Sturmian bounds for H₇⁶⁺ as a piece of the square lattice

Nuclei 1–7, each of charge 1, are fixed in the xy plane at (0,0), (0,1), (1,1), (2,1), (3,1), (4,1) and (4,2), in units of 1.5. An electron in ℝ³, at distances r₁, …, r₇ from them, has H = −½Δ − 1/r₁ − … − 1/r₇ in atomic units. We enclose its ground energy E.

Bounds are rounded outwards (lower ones down, upper ones up), and the ratios Mv/v up for E's lower bound and down for its upper one. Gaps and percentages of −E come from the printed bounds.

The point group C₂h makes the sites within {1,7}, {2,6} and {3,5} equivalent. The table gives the distances Rᵢⱼ, the potential of the other charges Zⱼ, and ⟨H⟩ (rounded up) in each nucleus's own 1s orbital. Distances, overlaps and matrices are shown rounded, but used unrounded.
site | to 1 | to 2 | to 3 | to 4 | to 5 | to 6 | to 7 | Σ Zⱼ/Rᵢⱼ | 1s energy
1 | 0 | 1.5 | 2.12 | 3.35 | 4.74 | 6.18 | 6.71 | 1.96 | −2.35
2 | 1.5 | 0 | 1.5 | 3 | 4.5 | 6 | 6.18 | 2.22 | −2.54
3 | 2.12 | 1.5 | 0 | 1.5 | 3 | 4.5 | 4.74 | 2.57 | −2.88
4 | 3.35 | 3 | 1.5 | 0 | 1.5 | 3 | 3.35 | 2.60 | −2.92
Site 4 gives E ≤ −2.92, and merging all 7 units of charge gives E ≥ −24.5.

In the inner product of −½Δ + k²/2, k/rᵢ = Σₙ Pᵢₙ/n, where Pᵢₙ projects on the n² Sturmians of shell n about site i (hydrogen orbitals, all with exponent k). So H ≥ −k²/2 exactly when K = Σ ZᵢPᵢₙ/n is at most k (Birman–Schwinger). Past shell N, replacing 1/n by 1/(N+1) raises K and gives a lower bound on E, while replacing it by 0 gives an upper bound. As Σₙ Pᵢₙ = 1, either leaves a finite matrix.

For N = 1, K ≤ 3.5 + ½Σ ZᵢPᵢ₁, and that sum's nonzero eigenvalues are those of Mᵢⱼ = S(Rᵢⱼ)Zⱼ, with the overlap S(R) = (1+kR)e^(−kR). For a positive v, the top one lies between the least and greatest (Mv)ᵢ/vᵢ (Collatz–Wielandt). At k = 4.1, S(1.5) = 0.015, S(2.12) = 0.0016 and the rest are under 0.0005. Here are M, with its columns summed over equivalent sites, and a v:
M | 1,7 | 2,6 | 3,5 | 4 | v | Mv/v
1 | 1.000 | 0.015 | 0.002 | <0.001 | 1 | 1.017
2 | 0.015 | 1.000 | 0.015 | <0.001 | 1 | 1.031
3 | 0.002 | 0.015 | 1.000 | 0.015 | 1 | 1.033
4 | <0.001 | <0.001 | 0.031 | 1 | 1 | 1.031
So K ≤ 3.5 + 1.033/2 ≤ 4.1, and E ≥ −8.405.
For the upper bound, K ≥ Σ ZᵢPᵢ₁. At k = 1.65, S(1.5) = 0.292, S(2.12) = 0.136, S(3) = 0.042, S(3.35) = 0.026, S(4.5) = 0.0050, S(4.74) = 0.0035, S(6) = 0.00055 and the rest are under 0.0005. Here are M, with its columns summed over equivalent sites, and a v:
M | 1,7 | 2,6 | 3,5 | 4 | v | Mv/v
1 | 1.000 | 0.293 | 0.139 | 0.026 | 13 | 1.664
2 | 0.293 | 1.001 | 0.297 | 0.042 | 17 | 1.666
3 | 0.139 | 0.297 | 1.042 | 0.292 | 22 | 1.660
4 | 0.052 | 0.084 | 0.585 | 1 | 23 | 1.650
So K reaches 1.650 ≥ 1.65, and E ≤ −1.36125.

More shells, with k tuned, give these bounds in interval arithmetic. Only functions invariant under C₂h are needed, as the ground state is positive.
N | functions | tail 7/(N+1) | lower | upper | gap/(−E) | time
1 | 4 | 7/2 | −8.07 | −1.37 | 211% | 20 ms
2 | 14 | 7/3 | −4.79 | −1.88 | 92% | 20 ms
3 | 36 | 7/4 | −3.83 | −2.32 | 48% | 20 ms
4 | 70 | 7/5 | −3.47 | −2.61 | 27% | 20 ms
6 | 196 | 1 | −3.25 | −3.00 | 7.9% | 60 ms
8 | 420 | 7/9 | −3.203 | −3.130 | 2.3% | 0.2 s
12 | 1274 | 7/13 | −3.189 | −3.173 | 0.50% | 1.9 s
14 | 1960 | 7/15 | −3.1869 | −3.1780 | 0.28% | 7.8 s
From N = 8 to 14 the gap falls like N^−3.8. The upper bound passes site 4's −2.92 by N = 6. An uncertified Ritz calculation in 301 Gaussians gives −3.1837.

A cut only misprices the weight beyond it. Here, uncertified, are the N = 14 trial state's weights ⟨Pᵢₙ⟩ in percent, the Gaussians' ⟨1/rᵢ⟩ = −∂E/∂Zᵢ, and the same derivative of the N = 2 lower bound.
site | n=1 | 2 | 3 | 4 | 5 | 6 | 7 | n>7 | ⟨1/rᵢ⟩ | at N=2
1 | 1.5 | 4.9 | 11.5 | 16.8 | 18.0 | 15.8 | 12.0 | 19.5 | 0.343 | 1.04
2 | 4.5 | 9.5 | 14.8 | 16.7 | 15.8 | 13.7 | 10.2 | 14.8 | 0.420 | 1.20
3 | 22.9 | 21.9 | 20.2 | 14.6 | 9.4 | 5.1 | 2.9 | 3.0 | 0.746 | 1.34
4 | 34.9 | 28.4 | 21.0 | 9.1 | 4.6 | 0.4 | 0.7 | 0.9 | 0.928 | 1.32
So ⟨−½Δ⟩ ≈ −3.184 + 2×0.343 + 2×0.420 + 2×0.746 + 0.928 ≈ 0.76. Cutting only some sites from 8 shells to 2 drops the lower bound from −3.203 to −3.694 for {1,7} (15% of −E), −3.613 for {2,6} (13%), −3.402 for {3,5} (6.3%) and −3.253 for {4} (1.6%).

Multiplying every length by t, at N = 8, with the nuclear repulsion U ≥ 8.044/t:
t | E | gap/(−E) | E + U at least
0.25 | [−8.502, −8.484] | 0.21% | 23.6
0.5 | [−5.329, −5.298] | 0.59% | 10.7
0.75 | [−3.968, −3.920] | 1.2% | 6.75
1 | [−3.203, −3.130] | 2.3% | 4.84
1.25 | [−2.72, −2.61] | 4.2% | 3.71
1.5 | [−2.38, −2.23] | 6.7% | 2.98
2 | [−1.96, −1.72] | 14% | 2.06
E rises with t (Lieb–Simon), so each row's lower bound holds out to the next, starting from −24.5 at t = 0. That keeps E + U above hydrogen's −0.5 for all t ≤ 2.